A one-dimensional cluster ABC with contact forces

The real line holds one particle A of mass 1, one particle B of mass 2 and one particle C of mass 4. H = Σpᵢ²/2mᵢ + Σgᵢⱼδ(xᵢ − xⱼ) over three pairs (ħ = 1), where g(AB) = −1, g(AC) = −1 and g(BC) = −2. Is ABC stable, and where is the bottom E of its spectrum?

Decimal bounds, including those on the margin of stability, are rounded outwards (lower ones down, upper ones up). Percentages come from the printed bounds.

A pair of reduced mass μ has the cusp exp(−κ|x|), with κ = −μg: κ(AB) = 1 × 2/3 = 2/3, κ(AC) = 1 × 4/5 = 4/5 and κ(BC) = 2 × 4/3 = 8/3. So AB is bound at −½ × 2/3 × 1 = −1/3, AC is bound at −½ × 4/5 × 1 = −2/5 and BC is bound at −½ × 8/3 × 2 = −8/3.

Hall–Post: the internal kinetic energy is the sum of the pairs' relative ones with weights (mᵢ + mⱼ)/7, and each weight divides that pair's energy. That gives E ≥ −(1/3)/(3/7) − (2/5)/(5/7) − (8/3)/(6/7) = −1001/225 ≥ −4.4489.

Barta: E is at least the least Hψ/ψ of any positive ψ. The product ψ of the three cusps cancels every δ, and decays in each gap at the rate a = Σκ of the pairs spanning it. With vᵢ = −∂ᵢ ln ψ/mᵢ, the three orderings up to reflection have
ordering | a | v | Hψ/ψ = −Σ½mv² | probability
ABC | 22/15, 52/15 | −22/15, −1, 13/15 | −242/225 − 1 − 338/225 = −161/45 | 25/62
ACB | 22/15, 10/3 | −22/15, −7/15, 5/3 | −242/225 − 98/225 − 25/9 = −193/45 | 13/31
BAC | 10/3, 52/15 | −5/3, −2/15, 13/15 | −25/9 − 2/225 − 338/225 = −193/45 | 11/62
The least value, in ACB and BAC, proves E ≥ −193/45 ≥ −4.2889. The probabilities go as 1/Πa, and averaging gives E ≤ −1861/465 ≤ −4.0021.

The v need not be a gradient. Squaring ∂ᵢ + mᵢvᵢ proves E ≥ −max Σ½mv² whenever the separation speeds of two neighbours, before and after their exchange, add up to at least −2g: 2 for AB, 2 for AC and 4 for BC. The optimum rounds to this, with v reversed and negated in mirror images.
ordering | v | Σ½mv²
ABC | −1.58, −1.04, 0.92 | 4.0226
ACB | −1.45, −0.44, 1.6 | 3.99845
BAC | −1.61, −0.15, 0.84 | 4.01455
In ACB, for instance, AC has 1.01 + 0.99 = 2 with CAB and CB has 2.04 + 1.96 = 4 with ABC. Hence E ≥ −4.0226.

For an upper bound, let the rate in a gap depend freely on the two groups that it separates: a = 1.5 for A–BC, 3.3 for B–AC and 3.5 for C–AB.
ordering | probability | v | Σ½mv² | contacts Σga
ABC | 0.3976 | −1.5, −1, 0.875 | 3.656 | −1.5 − 7 = −8.5
ACB | 0.4217 | −1.5, −0.45, 1.65 | 4.253 | −1.5 − 6.6 = −8.1
BAC | 0.1807 | −1.65, −0.2, 0.875 | 4.274 | −3.3 − 3.5 = −6.8
The unrounded entries give E ≤ −4.0048, and sums of 3, 8 and 24 such functions give −4.0061, −4.0071 and −4.0073 (0.53 s).

Against E ≤ −4.0073, relative gaps are 11% for Hall–Post, 7.0% for Barta and 0.085% for the unrounded v, whose bound is −4.0107 (9 ms). Uncertified, the optimum's multipliers (and the trial state) give probability 0.433 (0.429) to ACB, 0.380 (0.389) to ABC and 0.187 (0.182) to BAC, while ⟨δ⟩ is 1.20 (1.19) for AB, 1.26 (1.27) for AC and 2.78 (2.78) for BC.

Thresholds are −8/3 for A + BC, −2/5 for B + AC and −1/3 for C + AB. So ABC is stable, by at least 1.3406 and at most 1.3441, against A + BC.